Is the CCSD density matrix that of any state? Carbonyl selenide (OCSe) with C–Se at 2.5 Å, (8e, 8o)

The model geometry is linear, with these bond lengths in Å: C–O 1.15; C–Se 1.71. From there C–Se is set to 2.5 Å, the pieces moving rigidly. H is the Coulomb Hamiltonian of 8 electrons in the 8 natural orbitals of a ¹A₁ CASSCF/cc-pVDZ solution, with 20 inner orbitals (11 a₁, 1 a₂, 4 b₁, 4 b₂) kept full. This finite model is defined by its integrals in double precision, and its lower bounds say nothing about the continuum.

Orbitals (C2v labels; main atomic weights; outer means beyond the valence shells):
1 (a₁): σ(C–O); O 2p 51%, C 2s 42%
2 (a₁): σ(C–O, C–Se); C 2p 46%, C 2s 24%
3 (b₁), 4 (b₂): π(C–O); O 2p 71%, C 2p 28%
5 (b₁), 6 (b₂): π*(C–O); C 2p 66%, O 2p 26%
7 (a₁): σ*(C–O); C 2p 34%, C 2s 19%, O 2p 19%, non-valence 12%
8 (a₁): partly outer σ

The determinant Φ with occupations |22220000⟩ lies at −2512.4863 hartree. E is H's lowest singlet eigenvalue, in millihartree (mEh) from there, and −E will be called the correlation energy. Which positivity conditions do the CCSD moments break, and does that take the CCSD energy below E?

Energy bounds are rounded outwards (lower ones down, upper ones up), and the Hartree–Fock, MP2, CCSD and CCSD(T) energies towards E. The bounds' gaps, and the percentages that follow, come from the printed numbers.

⟨H⟩ is linear in the one- and two-electron density matrices (the moments), so its minimum under conditions that every state obeys is a lower bound, here certified in interval arithmetic. The minimizing moments are called the optimum. With annihilators a, occupations n = a†a and their total N, ⟨B†B⟩ ≥ 0 for any linear combination B of monomials aa (D), a†a† (Q) or a†a (G). For aaa (T1) or a†aa (T2), the three-electron terms cancel in ⟨B†B + BB†⟩ ≥ 0. The moments are spin-invariant, and obey the sum rules ⟨X(N − 8)⟩ = ⟨XS_z⟩ = 0 for X = 1 or a†a.

Full CI (492 ¹A₁ functions) gives a state Ψ with the leading weights |22220000⟩ 0.931, |22111100⟩ 0.016, |22022000⟩ 0.011, |22200200⟩ 0.011, |20220002⟩ 0.0045, |12121010⟩ 0.0036. Ψ proves E ≤ −152.825 and is numerically exact, so a lower bound's gap to that is its own slack. MP2, CCSD (iterated from the CISD amplitudes) and CCSD(T) are floating-point values for the same H, on the restricted Hartree–Fock solution that Φ relaxes to. Its HOMO–LUMO gap is 0.92 hartree. In mEh from Φ, it lies at −0.945, MP2 at −151.240, CCSD at −149.327 and CCSD(T) at −151.715.

The CCSD moments are symmetrized matrix elements between its left (Λ) and right states. They obey the sum rules and give its energy, but since the two states differ, squares need not be positive. Like the optima, they are uncertified. In this selection, n with no arrow counts both spins, and S is an orbital's spin.
rounded mean of | Ψ | CCSD | DQG+T1+T2 | DQG
n₁ | 1.981 | 1.982 | 1.981 | 1.974
n₂ | 1.975 | 1.976 | 1.975 | 1.971
n₃, n₄ | 1.950 | 1.954 | 1.949 | 1.941
n₅, n₆ | 0.053 | 0.048 | 0.054 | 0.060
n₇ | 0.021 | 0.020 | 0.022 | 0.023
n₈ | 0.017 | 0.017 | 0.018 | 0.028
a†₅↑a†₅↓a₃↓a₃↑ | −0.107 | −0.104 | −0.109 | −0.112
a†₈↑a†₈↓a₂↓a₂↑ | −0.069 | −0.068 | −0.069 | −0.095
a†₇↑a†₇↓a₁↓a₁↑ | −0.034 | −0.034 | −0.034 | −0.037
S₃·S₅ | −0.015 | −0.014 | −0.015 | −0.015
S₂·S₇ | −0.005 | −0.005 | −0.005 | −0.005

An eigenvalue is the least value of a condition's mean square over B with coefficients of norm 1. For the CCSD moments:
condition | eigenvalue | its operator B
D | −0.00019 | 0.70 a₅↓a₅↑ − 0.70 a₆↓a₆↑ + …
Q | −0.00021 | 0.70 a†₃↑a†₄↓ − 0.70 a†₃↓a†₄↑ + …
G | −0.00020 | 0.70 a†₃↑a₅↓ − 0.70 a†₄↑a₆↓ + …
T1 | above −10⁻⁵ | –
T2 | −0.00010 | 0.36 n₃↑a₅↑ − 0.29 a†₄↑a₆↑a₃↑ − 0.29 n₅↓a₅↑ − 0.28 a†₃↓a₅↓a₃↑ − 0.26 a†₄↓a₆↑a₃↓ + …

CCSD violates D, for example on orbitals 3, 4 [π(C–O)] and 5, 6 [π*(C–O)]. Take B₁ = a₄↑a₃↑ and B₂ = a₆↑a₅↑.
rounded mean of | Ψ | CCSD
B₁†B₁ = n₃↑n₄↑ | 0.95334 | 0.95618
B₂†B₂ = n₅↑n₆↑ | 0.00363 | 0.00214
B₁†B₂ = a†₃↑a†₄↑a₆↑a₅↑ | −0.04964 | −0.04635
In the last column the cross term's size exceeds the Cauchy–Schwarz limit √(0.95618×0.00214) = 0.04524. For B = B₁ + 19B₂, ⟨B†B⟩ = 0.95618 + 361×0.00214 − 38×0.04635 = −0.03258, against 0.37745 in Ψ.

CCSD violates Q, for example on orbitals 3, 4 [π(C–O)] and 5, 6 [π*(C–O)]. Take B₁ = a†₅↑a†₆↑ and B₂ = a†₃↑a†₄↑.
rounded mean of | Ψ | CCSD
B₁†B₁ = (1−n₅↑)(1−n₆↑) = 1 − n₅↑ − n₆↑ + n₅↑n₆↑ | 0.95071 | 0.95388
B₂†B₂ = (1−n₃↑)(1−n₄↑) = 1 − n₃↑ − n₄↑ + n₃↑n₄↑ | 0.00354 | 0.00214
B₁†B₂ = a₆↑a₅↑a†₃↑a†₄↑ = a†₃↑a†₄↑a₆↑a₅↑ | −0.04964 | −0.04635
In the last column the cross term's size exceeds the Cauchy–Schwarz limit √(0.95388×0.00214) = 0.04518. For B = B₁ + 19B₂, ⟨B†B⟩ = 0.95388 + 361×0.00214 − 38×0.04635 = −0.03488, against 0.34233 in Ψ.

CCSD violates G, for example on orbitals 3, 4 [π(C–O)] and 5, 6 [π*(C–O)]. Take B₁ = a†₅↑a₄↓, B₂ = a†₆↑a₃↓ and B₃ = a†₃↑a₆↓.
rounded mean of | Ψ | CCSD
B₁†B₁ = n₄↓(1−n₅↑) = n₄↓ − n₄↓n₅↑ | 0.95491 | 0.95788
B₂†B₂ = n₃↓(1−n₆↑) = n₃↓ − n₃↓n₆↑ | 0.95491 | 0.95788
B₃†B₃ = (1−n₃↑)n₆↓ = n₆↓ − n₃↑n₆↓ | 0.00647 | 0.00498
B₁†B₂ = a†₄↓a₅↑a†₆↑a₃↓ = −a†₄↓a†₆↑a₅↑a₃↓ | 0.00175 | 0.00178
B₁†B₃ = a†₄↓a₅↑a†₃↑a₆↓ = −a†₃↑a†₄↓a₆↓a₅↑ | 0.07225 | 0.06907
B₂†B₃ = a†₃↓a₆↑a†₃↑a₆↓ = −a†₃↑a†₃↓a₆↓a₆↑ | 0.01248 | 0.01266
For B = 4B₁ + B₂ − 52B₃, the last column gives ⟨B†B⟩ = 16×0.95788 + 0.95788 + 2704×0.00498 + 8×0.00178 − 416×0.06907 − 104×0.01266 = −0.28564, against 2.38843 in Ψ.

The lower bounds L are:
conditions | L | gap over −E | seconds
DQ | −1043.131 | 583% | 0.2
DQG | −167.653 | 9.7% | 0.4
DQG+T1 | −158.582 | 3.8% | 0.8
DQG+T1+T2 | −153.655 | 0.54% | 3.9
Each comes with an identity ⟨H⟩ − L = a sum of squares, which holds for any moments that obey the sum rules. Split by condition, the certificates found give, in mEh:
certificate | moments | D | Q | G | T1 | T2 | rounding | ⟨H⟩ − L
DQ | Ψ | 493.149 | 397.156 | – | – | – | 0.001 | 890.306
DQ | CCSD | 488.815 | 404.990 | – | – | – | −0.001 | 893.804
DQG | Ψ | 1.758 | 1.291 | 11.779 | – | – | 0.000 | 14.828
DQG | CCSD | 1.708 | 1.300 | 15.318 | – | – | 0.000 | 18.326
DQG+T1 | Ψ | 0.148 | 0.658 | 2.756 | 2.194 | – | 0.001 | 5.757
DQG+T1 | CCSD | 0.099 | 0.100 | 6.861 | 2.196 | – | −0.001 | 9.255
DQG+T1+T2 | Ψ | 0.001 | 0.008 | 0.363 | 0.001 | 0.457 | 0.000 | 0.830
DQG+T1+T2 | CCSD | 0.009 | 0.007 | 1.996 | 0.004 | 2.314 | −0.002 | 4.328

CCSD is at least 3.498 mEh above E (about 2.3% of −E), although no state has its moments. CCSD(T) is at least 1.110 mEh above E (about 0.73% of −E). MP2 is at least 1.585 mEh above E (about 1.0% of −E).